The band edge of a layered potential

(a) A particle on the line has H = −d²/dx² + V (ħ²/2m = 1). V is periodic, and each period has layers of widths w = (1/4, 1/4, 1/4) and heights h = (0, 2, 8). Enclose the bottom E₀ of the spectrum.
(b) As in (a), with h = (0, 4, 8).
(c) As in (a), with h = (0, 10, 8).

Bounds are rounded outwards (lower ones down, upper ones up), the free gap is rounded down, and the rank-one test's sum is rounded up. Percentages come from the rounded numbers as printed.

(a) The bottom belongs to a periodic function, and H ≥ V + W′ − W² for any W. The mean of V is μ = (1/2 + 2)/(3/4) = 10/3, an upper bound. With W′ = μ − V, W passes the interfaces at 0, 5/6, 7/6, 0 plus a constant, so centring it gives E₀ ≥ 10/3 − (7/12)² = 431/144 > 2.99305.

On one period −d²/dx² ≥ Δ(1 − |1⟩⟨1|), with Δ ≤ 4π²/(Σw)², the free gap, and |1⟩ the normalized constant. By Cauchy–Schwarz, H ≥ E if E < Δ and Σw/(h + Δ − E) ≤ Σw/Δ. Here 64π²/9 > 69 = Δ, and E = 19/6 passes the rank-one test: 3/790 + 3/814 + 3/886 ≤ 0.01086898 ≤ 1/92. So E₀ ≥ 19/6 > 3.16666.

For an upper bound let g be periodic with mean zero and g″ = V − μ, so that ∫Vg = −∫g′². At depth t in each layer, the first-order correction is
  g = −1/72 + 2t/3 − 5t²/3: ∫g′² = 13/432, ∫g² = 11/27648
  g = 7/144 − t/6 − 2t²/3: ∫g′² = 13/432, ∫g² = 1/5120
  g = −5/144 − t/2 + 7t²/3: ∫g′² = 13/432, ∫g² = 29/46080
In all ∫g′² = 13/144, ∫g² = 169/138240 and ∫(V − μ)g² = 7/5184. So 1 + g gives E₀ ≤ 10/3 + (−13/144 + 7/5184)/(3/4 + 169/138240) < 3.21496.

So 3.16666 ≤ E₀ ≤ 3.21496, a gap of 41% of the depth below V's mean (0.118). Numerically (uncertified) E₀ ≈ 3.214894. On the same scale the lower bounds 2.99305 and 3.16666 miss it by 188% and 41%, and the upper bounds 3.33334 and 3.21496 by 100% and 0.056%.

(b) The mean of V is μ = (1 + 2)/(3/4) = 4, an upper bound. With W′ = μ − V, W passes the interfaces at 0, 1, 1, 0 plus a constant, so centring it gives E₀ ≥ 4 − (1/2)² = 15/4 = 3.75.

Here 64π²/9 > 69 = Δ, and E = 96/25 passes the rank-one test: 25/6516 + 25/6916 + 25/7316 ≤ 0.01086869 ≤ 1/92. So E₀ ≥ 96/25 = 3.84.

At depth t in each layer, the first-order correction is
  g = 2t/3 − 2t²: ∫g′² = 1/36, ∫g² = 17/34560
  g = 1/24 − t/3: ∫g′² = 1/36, ∫g² = 1/6912
  g = −1/24 − t/3 + 2t²: ∫g′² = 1/36, ∫g² = 17/34560
In all ∫g′² = 1/12, ∫g² = 13/11520 and ∫(V − μ)g² = 0. So 1 + g gives E₀ ≤ 4 + (−1/12)/(3/4 + 13/11520) = 33652/8653 < 3.88906.

So 3.84000 ≤ E₀ ≤ 3.88906, a gap of 44% of the depth below V's mean (0.111). Numerically (uncertified) E₀ ≈ 3.889006. On the same scale the lower bounds 3.75000 and 3.84000 miss it by 125% and 44%, and the upper bounds 4.00000 and 3.88906 by 100% and 0.049%.

(c) The mean of V is μ = (5/2 + 2)/(3/4) = 6, an upper bound. With W′ = μ − V, W passes the interfaces at 0, 3/2, 1/2, 0 plus a constant, so centring it gives E₀ ≥ 6 − (3/4)² = 87/16 = 5.4375.

Here 64π²/9 > 69 = Δ, and E = 57/10 passes the rank-one test: 5/1266 + 5/1466 + 5/1426 ≤ 0.0108664 ≤ 1/92. So E₀ ≥ 57/10 = 5.7.

At depth t in each layer, the first-order correction is
  g = 1/24 + 2t/3 − 3t²: ∫g′² = 7/144, ∫g² = 143/138240
  g = 1/48 − 5t/6 + 2t²: ∫g′² = 7/144, ∫g² = 83/138240
  g = −1/16 + t/6 + t²: ∫g′² = 7/144, ∫g² = 47/138240
In all ∫g′² = 7/48, ∫g² = 91/46080 and ∫(V − μ)g² = −1/320. So 1 + g gives E₀ ≤ 6 + (−7/48 − 1/320)/(3/4 + 91/46080) < 5.80192.

So 5.70000 ≤ E₀ ≤ 5.80192, a gap of 51% of the depth below V's mean (0.198). Numerically (uncertified) E₀ ≈ 5.801775. On the same scale the lower bounds 5.43750 and 5.70000 miss it by 184% and 51%, and the upper bounds 6.00000 and 5.80192 by 100% and 0.073%.